Quantum free energy of a sextic double well at T = 2

With ħ and Boltzmann's constant 1, H = p²/2 + V on the whole line, and V = 2x⁶ − 2x². Bound F = −T ln Z, where Z = tr e^(−H/T).

Bounds are rounded outwards (lower ones down, upper ones up), and the gaps between them come from the printed numbers, unless stated otherwise.

Take a Gaussian state centred at 0 with variances 3/11 in x and 5/2 in p. By Wick, ⟨x⁶⟩ = 405/1331 and ⟨x²⟩ = 3/11, so ⟨H⟩ = 5/4 + 810/1331 − 6/11 = 6991/5324. The variances' product is (n + ½)² = 15/22, and that Bose occupation n gives the entropy S = (n + 1)ln(n + 1) − n ln n ≈ 0.7392. Any state has ⟨H⟩ − TS ≥ F (Gibbs–Bogoliubov), so F ≤ −0.1652.

Oscillator states |n⟩ of frequency 3 have ⟨H⟩ = (5/27)n³ + (5/18)n² + (65/54)n + 5/9, whose lowest values are 0.556, 2.222, 5.556, 11.667, 21.667. By Peierls's inequality their Boltzmann factors sum to at most Z, so all those with n ≤ 39 together give F ≤ −0.2826.

From below, V = (11/8)x² − 27/16 + P with P = (2x² + 3)(x² − 3/4)² ≥ 0. Dropping P lowers every level, and leaves a harmonic well with floor −27/16 and ω² = 11/4. The floor plus T ln(2 sinh(ω/2T)), about −1.68750 − 0.31773, gives F ≥ −2.0053.

Golden–Thompson, tr e^(A+B) ≤ tr e^A e^B, puts F above its classical value: Z ≤ √(T/2π) ∫e^(−V/T). The first factor is 0.5642, and interval arithmetic puts the integral at most 2.70146, so F ≥ −0.8429. Keeping ω²x²/2 with the kinetic energy, for ω = 2, Mehler's kernel gives Z ≤ √(ω/(2π sinh(ω/T))) ∫exp((κx² − V)/T) with κ = ω²/2 − Tω tanh(ω/2T) ≈ 0.1515. The first factor is 0.52044, and with κ unrounded the integral is at most 2.79411, so F ≥ −0.7489.

Jensen's inequality for paths about their centroid (Feynman–Hibbs) smears V with variance 1/(12T) = 1/24 into 2x⁶ + (5/4)x⁴ − (59/32)x² − 187/2304. The same formula then bounds Z from below, with an integral of at least 2.29979, so F ≤ −0.5209. Binding paths to their centroid with frequency ω = 4 (Feynman–Kleinert) cuts the variance to v = (T/ω²)(u coth u − 1) ≈ 0.03913, where u = ω/2T, and adds T ln(sinh u/u) − ω²v/2 ≈ 0.00984. The potential is then about 2x⁶ + 1.174x⁴ − 1.862x² − 0.06662. Unrounded, it gives an integral of at least 2.3103, so F ≤ −0.5300.

Another split, picked for its gap in a larger basis, is V = (44/3)x² − 500/27 + P with P = (2x² + 20/3)(x² − 5/3)². Now keep P, and let Π project on the harmonic well's lowest states. The levels of ΠHΠ bound F from above. Replacing P by the smaller PΠ(ΠPΠ)⁻¹ΠP (Bazley–Fox) bounds it from below, and changes only finitely many harmonic levels, so the rest sum exactly. Gaps are relative to the estimated mean energy above V's minimum, Δ ≈ 1.92.
states | F ≥ | F ≤ | gap/Δ | time
2 | −5.666 | 0.685 | 331% | <0.01 s
4 | −0.842 | −0.297 | 28% | <0.01 s
6 | −0.559 | −0.534 | 1.3% | <0.01 s
8 | −0.556 | −0.543 | 0.68% | <0.01 s
12 | −0.55185 | −0.55132 | 0.028% | <0.01 s
16 | −0.551734 | −0.551706 | 0.0015% | <0.01 s
24 | −0.5517290 | −0.5517288 | 1.0×10⁻⁵% | <0.01 s
With 12 states the first levels lie in [0.3111, 0.3114], [1.9771, 1.9775], [5.112, 5.116], [9.034, 9.042], [13.62, 13.66]. With the first split, 12 states would leave an unrounded gap of 3.2% of Δ. That split's harmonic bound beats the first row's lower bound.

These are the bounds on F over a range of temperatures, with each simple method's parameters chosen anew.
T | harmonic: F ≥ | classical: F ≥ | Mehler: F ≥ | 24 states | Gaussian: F ≤ | Peierls: F ≤ | Hibbs: F ≤ | Kleinert: F ≤
8 | −12.277 | −8.838 | −8.767 | [−8.667, −8.666] | −7.448 | −8.019 | −8.663 | −8.664
4 | −4.883 | −2.921 | −2.836 | [−2.698, −2.697] | −2.009 | −2.306 | −2.688 | −2.690
2 | −2.006 | −0.843 | −0.749 | [−0.552, −0.551] | −0.165 | −0.282 | −0.520 | −0.530
1 | −0.980 | −0.244 | −0.143 | [0.131, 0.132] | 0.350 | 0.324 | 0.217 | 0.187
1/2 | −0.653 | −0.176 | −0.072 | [0.293, 0.294] | 0.443 | 0.443 | 0.490 | 0.396